Two-electron density-matrix bounds for triplet PH₂⁺, (6e, 6o)

The model geometry, chosen for the triplet, is C2v, with these bond lengths in Å: each P–H 1.42. Angle: H1–P–H2 123°. H is the Coulomb Hamiltonian of 6 electrons in the 6 natural orbitals of a ³B₁ CASSCF/cc-pVTZ solution, with 5 inner orbitals (3 a₁, 1 b₁, 1 b₂) kept full. This finite model is defined by its integrals in double precision, and its lower bounds say nothing about the continuum.

Orbitals (C2v labels; main atomic weights):
1 (a₁): σ(P–H); P 3s 59%, H 1s 31%
2 (b₂): σ(P–H); P 3p 49%, H 1s 48%
3 (a₁): on P; P 3p 69%, P 3s 19%
4 (b₁): P 3pπ
5 (a₁): σ*(P–H); H 1s 53%, P 3p 25%
6 (b₂): σ*(P–H); H 1s 49%, P 3p 47%

The determinant Φ with occupations |221100⟩ and unpaired spins up lies at −341.5393 hartree. E is H's lowest triplet eigenvalue, in millihartree (mEh) from there, and −E will be called the correlation energy. How closely does each positivity condition bound E, and what does it forbid?

Energy bounds are rounded outwards (lower ones down, upper ones up). The gaps and percentages that follow come from the printed numbers, and are rounded down where marked ≥.

⟨H⟩ is linear in the one- and two-electron density matrices (the moments), so its minimum under conditions that every state obeys is a lower bound, here certified in interval arithmetic. The minimizing moments are called the optimum. With annihilators a, occupations n = a†a and their total N, ⟨B†B⟩ ≥ 0 for any linear combination B of monomials aa (D), a†a† (Q) or a†a (G). For aaa (T1) or a†aa (T2), the three-electron terms cancel in ⟨B†B + BB†⟩ ≥ 0. With S_z = S = 1, the sum rules are ⟨X(N↑ − 4)⟩ = ⟨X(N↓ − 2)⟩ = ⟨XS₊⟩ = 0 for X = 1 or a†a. They fix 6 ↑↑, 8 ↑↓ and 1 ↓↓ electron pairs, and 1, 8 and 6 hole pairs. The 314 distinct moments fill blocks of these sizes.
operators | A₁ | A₂ | B₁ | B₂
D, Q, ΔS_z = 0 | 14 | 4 | 6 | 12
D, Q, ΔS_z = ±1 | 4 | 2 | 3 | 6
G, ΔS_z = 0 | 28 | 8 | 12 | 24
G, ΔS_z = ±1 | 14 | 4 | 6 | 12
T1, ΔS_z = ±1/2 | 27 | 18 | 17 | 28
T1, ΔS_z = ±3/2 | 4 | 6 | 4 | 6
T2, ΔS_z = ±1/2 | 99 | 54 | 57 | 96
T2, ΔS_z = ±3/2 | 27 | 18 | 17 | 28

H couples Φ by V = 96 mEh to a function with occupations |111111⟩ that lies Δ = 1837 above it, so those two alone reach about Δ/2 − √(V² + Δ²/4) = −5.0. Full CI (51 ³B₁ functions) gives a state Ψ with the leading weights |221100⟩ 0.971, |111111⟩ 0.0051, |201120⟩ 0.0050, |121110⟩ 0.0039, |201102⟩ 0.0029, |210111⟩ 0.0025 and occupations 1.982, 1.968, 1.001, 1.000, 0.031, 0.019. Ψ proves E ≤ −35.1584 and is numerically exact, so a lower bound's gap to that is its own slack. Among cheaper upper bounds, CISD (32 functions) gives −34.59 and CISDT (48 functions) gives −34.92, with excitations counted by orbital occupations.

In the ladder, Pauli caps each spin orbital at one electron. An eigenvalue is the least value of a condition's mean square over B with coefficients of norm 1, and the last column has those below −10⁻⁵ of the next two conditions, at each optimum.
conditions | E ≥ | gap | gap over −E | seconds | eigenvalues
D | −2003 | 1967.8416 | 5597% | 0.04 | Q −2.0, G −6.4
D+Pauli | −952 | 916.8416 | 2608% | 0.03 | Q −0.94, G −3.0
DQ | −59.6 | 24.4416 | 70% | 0.05 | G −0.062, T1 −0.044
DG | −39.89 | 4.7316 | 13% | 0.07 | Q −0.0067, T1 −0.0095
DQG | −38.23 | 3.0716 | 8.7% | 0.09 | T1 −0.0055, T2 −0.0092
DQG+T1 | −35.365 | 0.2066 | 0.59% | 0.2 | T2 −0.00027
DQG+T2 | −35.1638 | 0.0054 | 0.015% | 0.7 | –
DQG+T1+T2 | −35.1627 | 0.0043 | 0.012% | 0.8 | –

D alone lets orbital 2 [σ(P–H)] hold 2.97 electrons, and Pauli closes 53% of the D gap.

The D+Pauli optimum violates Q, for example on orbitals 1, 2 [σ(P–H)]. Take B₁ = a†₂↑a†₂↓ and B₂ = a†₁↑a†₁↓.
rounded mean of | Ψ | D+Pauli
B₁†B₁ = (1−n₂↑)(1−n₂↓) = 1 − n₂↑ − n₂↓ + n₂↑n₂↓ | 0.011 | 0.536
B₂†B₂ = (1−n₁↑)(1−n₁↓) = 1 − n₁↑ − n₁↓ + n₁↑n₁↓ | 0.003 | 0.498
B₁†B₂ = a₂↓a₂↑a†₁↑a†₁↓ = a†₁↑a†₁↓a₂↓a₂↑ | 0.005 | −1.342
In the last column the cross term's size exceeds the Cauchy–Schwarz limit √(0.536×0.498) = 0.517. For B = B₁ + B₂, ⟨B†B⟩ = 0.536 + 0.498 − 2×1.342 = −1.650, against 0.024 in Ψ. In all, Q closes 97% of the D+Pauli gap. Imposing this 2×2 block alone gives E ≥ −837, or 13% of the gain from Q. All of Q on these 2 orbitals gives E ≥ −637, or 35% of that gain.

The DQ optimum violates G, for example on orbitals 5, 6 [σ*(P–H)]. Take B₁ = a†₅↑a₆↓ and B₂ = a†₆↑a₅↓.
rounded mean of | Ψ | DQ
B₁†B₁ = (1−n₅↑)n₆↓ = n₆↓ − n₅↑n₆↓ | 0.004 | −0.001
B₂†B₂ = n₅↓(1−n₆↑) = n₅↓ − n₅↓n₆↑ | 0.008 | −0.004
B₁†B₂ = a†₆↓a₅↑a†₆↑a₅↓ = −a†₆↑a†₆↓a₅↓a₅↑ | −0.005 | −0.012
The last column's −0.004 for B₂ is already impossible, and the cross term makes it worse. For B = B₁ + B₂, ⟨B†B⟩ = −0.001 − 0.004 − 2×0.012 = −0.029, against 0.002 in Ψ. In all, G closes 87% of the DQ gap. Imposing this 2×2 block alone gives E ≥ −57.4, or 10% of the gain from G. All of G on these 2 orbitals gives E ≥ −56.0, or 17% of that gain.

The DG optimum violates Q, for example on orbitals 1, 2 [σ(P–H)] and 5, 6 [σ*(P–H)]. Take B₁ = a†₂↑a†₆↑ and B₂ = a†₁↑a†₅↑.
rounded mean of | Ψ | DG
B₁†B₁ = (1−n₂↑)(1−n₆↑) = 1 − n₂↑ − n₆↑ + n₂↑n₆↑ | 0.0086 | 0.0039
B₂†B₂ = (1−n₁↑)(1−n₅↑) = 1 − n₁↑ − n₅↑ + n₁↑n₅↑ | 0.0022 | 0.0002
B₁†B₂ = a₆↑a₂↑a†₁↑a†₅↑ = a†₁↑a†₅↑a₆↑a₂↑ | 0.0042 | 0.0040
In the last column the cross term's size exceeds the Cauchy–Schwarz limit √(0.0039×0.0002) = 0.0009. For B = B₁ − B₂, ⟨B†B⟩ = 0.0039 + 0.0002 − 2×0.0040 = −0.0039, against 0.0024 in Ψ. In all, Q closes 35% of the DG gap. Imposing this 2×2 block alone gives E ≥ −39.67, or 13% of the gain from Q. All of Q on these 4 orbitals gives E ≥ −39.08, or 49% of that gain.

The DQG optimum violates T1, for example on orbitals 2 [σ(P–H)], 3 [on P] and 5, 6 [σ*(P–H)]. Take B₁ = a₆↓a₅↓a₂↑ and B₂ = a₆↓a₃↓a₂↑ (braces are anticommutators).
rounded mean of | Ψ | DQG
{B₁†, B₁} = n₂↑n₅↓n₆↓ + (1−n₂↑)(1−n₅↓)(1−n₆↓) = 1 − n₂↑ − n₅↓ − n₆↓ + n₂↑n₅↓ + n₂↑n₆↓ + n₅↓n₆↓ | 0.0044 | 0.0044
{B₂†, B₂} = n₂↑n₃↓n₆↓ + (1−n₂↑)(1−n₃↓)(1−n₆↓) | 0.0070 | 0.0035
{B₁†, B₂} = [n₂↑n₆↓ − (1−n₂↑)(1−n₆↓)]a†₅↓a₃↓ = −(1 − n₂↑ − n₆↓)a†₅↓a₃↓ | 0.0050 | 0.0058
In the last column the cross term's size exceeds the Cauchy–Schwarz limit √(0.0044×0.0035) = 0.0039. For B = B₁ − B₂, ⟨B†B + BB†⟩ = 0.0044 + 0.0035 − 2×0.0058 = −0.0037, against 0.0014 in Ψ. In all, T1 closes 93% of the DQG gap. Imposing this 2×2 block alone gives E ≥ −38.13, or 3.5% of the gain from T1. All of T1 on these 4 orbitals gives E ≥ −37.68, or 19% of that gain.

The DQG optimum violates T2, for example on orbitals 2 [σ(P–H)] and 5, 6 [σ*(P–H)]. Take B₁ = a†₂↓a₆↑a₅↑ and B₂ = a†₅↓a₆↑a₂↑.
rounded mean of | Ψ | DQG
{B₁†, B₁} = (1−n₂↓)n₅↑n₆↑ + n₂↓(1−n₅↑)(1−n₆↑) = n₂↓ − n₂↓n₅↑ − n₂↓n₆↑ + n₅↑n₆↑ | 0.9711 | 0.9777
{B₂†, B₂} = n₂↑(1−n₅↓)n₆↑ + (1−n₂↑)n₅↓(1−n₆↑) | 0.0071 | 0.0041
{B₁†, B₂} = −[n₆↑ + (1−n₆↑)]a†₅↑a†₅↓a₂↓a₂↑ = −a†₅↑a†₅↓a₂↓a₂↑ | 0.0698 | 0.0685
In the last column the cross term's size exceeds the Cauchy–Schwarz limit √(0.9777×0.0041) = 0.0633. For B = B₁ − 12B₂, ⟨B†B + BB†⟩ = 0.9777 + 144×0.0041 − 24×0.0685 = −0.0759, against 0.3183 in Ψ. In all, T2 closes 99.8% of the DQG gap. Imposing this 2×2 block alone gains next to nothing. All of T2 on these 3 orbitals gains next to nothing.

The DQG+T1 optimum violates T2, for example on orbitals 2 [σ(P–H)] and 4 [P 3pπ]. For B = a†₂↑a₄↓a₄↑, {B†, B} = (1−n₂↑)n₄↑n₄↓ + n₂↑(1−n₄↑)(1−n₄↓) = n₂↑ − n₂↑n₄↑ − n₂↑n₄↓ + n₄↑n₄↓ has the rounded mean 0.000000 in Ψ, but −0.000005 in that optimum. In all, T2 closes 98% of the DQG+T1 gap. Imposing this inequality alone gains next to nothing. All of T2 on these 2 orbitals gains next to nothing.

The optima's moments, here and above, are uncertified. In this selection, n with no arrow counts both spins, and S is an orbital's spin.
rounded mean of | Ψ | DQG+T1+T2 | DQG+T1 | DQG | DQ
n₁ | 1.982 | 1.982 | 1.982 | 1.980 | 1.964
n₂ | 1.968 | 1.968 | 1.967 | 1.964 | 1.958
n₃ | 1.001 | 1.001 | 1.002 | 1.002 | 1.006
n₄ | 1.000 | 1.000 | 1.000 | 1.000 | 0.997
n₅ | 0.031 | 0.031 | 0.031 | 0.032 | 0.037
n₆ | 0.019 | 0.019 | 0.019 | 0.022 | 0.037
a†₅↑a†₅↓a₂↓a₂↑ | −0.070 | −0.070 | −0.070 | −0.068 | −0.079
a†₆↑a†₆↓a₂↓a₂↑ | −0.054 | −0.054 | −0.054 | −0.059 | −0.111
a†₅↑a†₅↓a₁↓a₁↑ | −0.047 | −0.047 | −0.047 | −0.057 | −0.078
S₃·S₄ | 0.245 | 0.245 | 0.244 | 0.244 | 0.244
S₅·S₆ | −0.005 | −0.005 | −0.005 | −0.003 | −0.004

So −35.1627 ≤ E ≤ −35.1584. CISD provably holds at least 34.59/38.23 ≥ 90.4% of the correlation energy by DQG, and 34.59/35.1627 ≥ 98.3% by DQG+T1+T2.